Exactly solvable pieces for the spin-1 Heisenberg model on the simplex-decorated diamond lattice, J = (1, 1/3)

Spins 1 sit on the infinite diamond lattice with every site replaced by a fully connected group of sites, one for each of its bonds. Its 3D cell has eight sites (A1 to A8), and A4(1,0,0) is A4 shifted by (1,0,0) cells. Each cell's 16 bonds form two symmetry classes:
class 1, J₁ = 1: A1–A2, A1–A6, A1–A8, A2–A6, A2–A8, A3–A4, A3–A5, A3–A7, A4–A5, A4–A7, A5–A7, A6–A8 (making tetrahedra)
class 2, J₂ = 1/3: A1–A3, A2–A4(1,0,0), A5–A8(0,0,1), A6–A7(0,1,0) (making dimers)
H = Σ J Sᵢ·Sⱼ counts each bond once, with ħ = 1. Bound the ground-state energy per site, e.

Decimal bounds are rounded outwards (lower ones down, upper ones up). Gaps and percentages come from the printed numbers.

Let cₖ be the mean of ⟨S·S⟩ over class k. The classes have 3/2 and 1/2 bonds per site, so e = (3/2)c₁ + (1/6)c₂. An operator inequality on a small piece, averaged over its symmetry copies, constrains c₁ and c₂ in any state. Minimizing e under such constraints gives a lower bound. A piece's sites are numbered as listed, and a sum of spins shares its letter with its quantum number.

Single bonds allow −2 ≤ c₁, c₂ ≤ 1, so e ≥ −10/3, with the optimum c = (−2, −2).

Stars.
(a) On the three-arm star {A1, A2, A6, A8}, K = S₂+S₃+S₄ and T = S₁+K give S₁·K = (1/2)T(T+1) − (1/2)K(K+1) − 1, with minimum −4 at (K, T) = (3, 2) (next −3 at (2, 1), then −2 at (1, 0)). Its three bonds of class 1 give 3c₁ ≥ −4, which the last optimum's −6 violates.
(b) On the four-arm star {A1, A2, A3, A6, A8}, K = S₂+S₃+S₄+S₅ and T = S₁+K give S₁·K = (1/2)T(T+1) − (1/2)K(K+1) − 1, with minimum −5 at (K, T) = (4, 3) (next −4 at (3, 2), then −3 at (2, 1)). Its bonds 1–2, 1–4, 1–5 (class 1) and 1–3 (class 2) give 3c₁ + c₂ ≥ −5, which the last optimum's −8 violates.
By (a) and (b), e = (1/3)(3c₁) + (1/6)(3c₁ + c₂) ≥ −4/3 − 5/6 = −13/6, now at c = (−4/3, −1).

Simplices.
(c) On the tetrahedron {A1, A2, A6, A8}, T = S₁+S₂+S₃+S₄ gives S₁·S₂ + S₁·S₃ + S₁·S₄ + S₂·S₃ + S₂·S₄ + S₃·S₄ = (1/2)T(T+1) − 4, with minimum −4 at T = 0 (next −3 at 1, then −1 at 2). Its six bonds of class 1 give 6c₁ ≥ −4, which the last optimum's −8 violates.
By c₂ ≥ −2 and (c), e = (1/6)c₂ + (1/4)(6c₁) ≥ −1/3 − 1 = −4/3, now at c = (−2/3, −2).

Complete multipartite pieces.
(d) On the square {A1, A2, A6, A8} (opposite corners first), K = S₁+S₂, L = S₃+S₄ and T = K+L give K·L = (1/2)T(T+1) − (1/2)L(L+1) − (1/2)K(K+1), with minimum −6 at (K, L, T) = (2, 2, 0) (next −5 at (2, 2, 1)). Its four bonds of class 1 give 4c₁ ≥ −6, which the last optimum's −8/3 satisfies.
They gain nothing, as c = (−2/3, −2) still satisfies the one inequality kept for these pieces.

Pieces with weighted inner bonds.
(e) On the 5-site piece {A1, A3, A2, A6, A8}, K = S₃+S₄+S₅, L = S₂+K and T = S₁+L give S₁·L + S₃·S₄ + S₃·S₅ + S₄·S₅ = (1/2)T(T+1) − (1/2)L(L+1) + (1/2)K(K+1) − 4, with minimum −5 at (K, L, T) = (0, 1, 0) and (1, 2, 1) (next −4). Its bonds 1–3, 1–4, 1–5, 3–4, 3–5, 4–5 (class 1) and 1–2 (class 2) give 6c₁ + c₂ ≥ −5, which the last optimum's −6 violates.
By (c) and (e), e = (1/12)(6c₁) + (1/6)(6c₁ + c₂) ≥ −1/3 − 5/6 = −7/6, now at c = (−2/3, −1).

Trial states give upper bounds.
Put A3, A4, A6 and A8 down and A1, A2, A5 and A7 up in every cell. Then 8 of 12 and 4 of 4 bonds are antiparallel, so c = (−1/3, −1) and e ≤ −2/3 < −0.6666.
On each antiparallel bond, with i up and j down, now apply exp(−2iθ SˣᵢSʸⱼ), and write s = sin θ, u = cos θ. These gates commute, and a partner of spin S shortens a site's mean spin by u^(2S). Summing 2S over a site's partners gives m = 6. With g = uᵐ⁻¹, a gated bond's ⟨S·S⟩ is multiplied by gᵢgⱼ + s(gᵢ + gⱼ), and any other's by u^(2S) for each partner that its ends don't share:
  c₁ = (1/3)u⁴ − (2/3)u¹⁰ − (4/3)su⁵
  c₂ = −u¹⁰ − 2su⁵
At s = 0.21, c ≈ (−0.477635, −1.173324) and e ≤ −0.9120.
Or isolate the bonds {A1, A2}, {A3, A4}, {A5, A7} and {A6, A8}, repeated in every cell. Rotation-averaged ground states make all other bonds vanish. So e ≤ (−4 × 2)/8 = −1.

Each row keeps the pieces above it, except in the last column. Gaps run from the exact fractions above to the −1 of the product of pieces, relative to its magnitude.
pieces added | inequalities kept for these pieces (the strongest for each left side) | e ≥ | gap | e ≥ from these and single bonds
single bonds | 4 | −3.3334 | 233% | −3.3334
stars | 4 | −2.1667 | 117% | −2.1667
simplices | 1 | −1.3334 | 33% | −1.3334
complete multipartite pieces | 1 | −1.3334 | 33% | −2.5834
pieces with weighted inner bonds | 13 | −1.1667 | 17% | −1.1667
The last column also rests on:
  9c₁ ≥ −6, from weights 2 (2–3, 2–4, 3–4) and 1 (1–2, 1–3, 1–4) on the tetrahedron {A1, A2, A6, A8}
  for complete multipartite pieces, e = (1/6)c₂ + (3/8)(4c₁) ≥ −1/3 − 9/4 = −31/12
  for pieces with weighted inner bonds, e = (1/18)(9c₁) + (1/6)(6c₁ + c₂) ≥ −1/3 − 5/6 = −7/6
Of the inequalities kept in all rows together, 13 aren't printed above, as no bound in the table needs them.

So −1.1667 ≤ e ≤ −1.0000. The product of pieces, with c = (−2/3, 0), leaves slack 0 in (c) and 1 in (e). Multiplied by 1/12 and 1/6, that is 0% and 100% of the gap of 1/6. With e ≤ −1, single bonds and the lettered inequalities force −0.667 ≤ c₁ ≤ −0.444; c₂ ≤ 0.000.

Varying J₂ alone also uses:
  9c₁ + 2c₂ ≥ −8, from weights 2 (1–2, 1–3, 1–4, 1–5) and 1 (3–4, 3–5, 4–5) on the 5-site piece {A1, A3, A2, A6, A8}
The bound is then a broken line:
J₂ | optimal c | e ≥
0 to 2/3 | (−2/3, −1) | −1 − (1/2)J₂
2/3 to 2 | (−4/9, −2) | −2/3 − J₂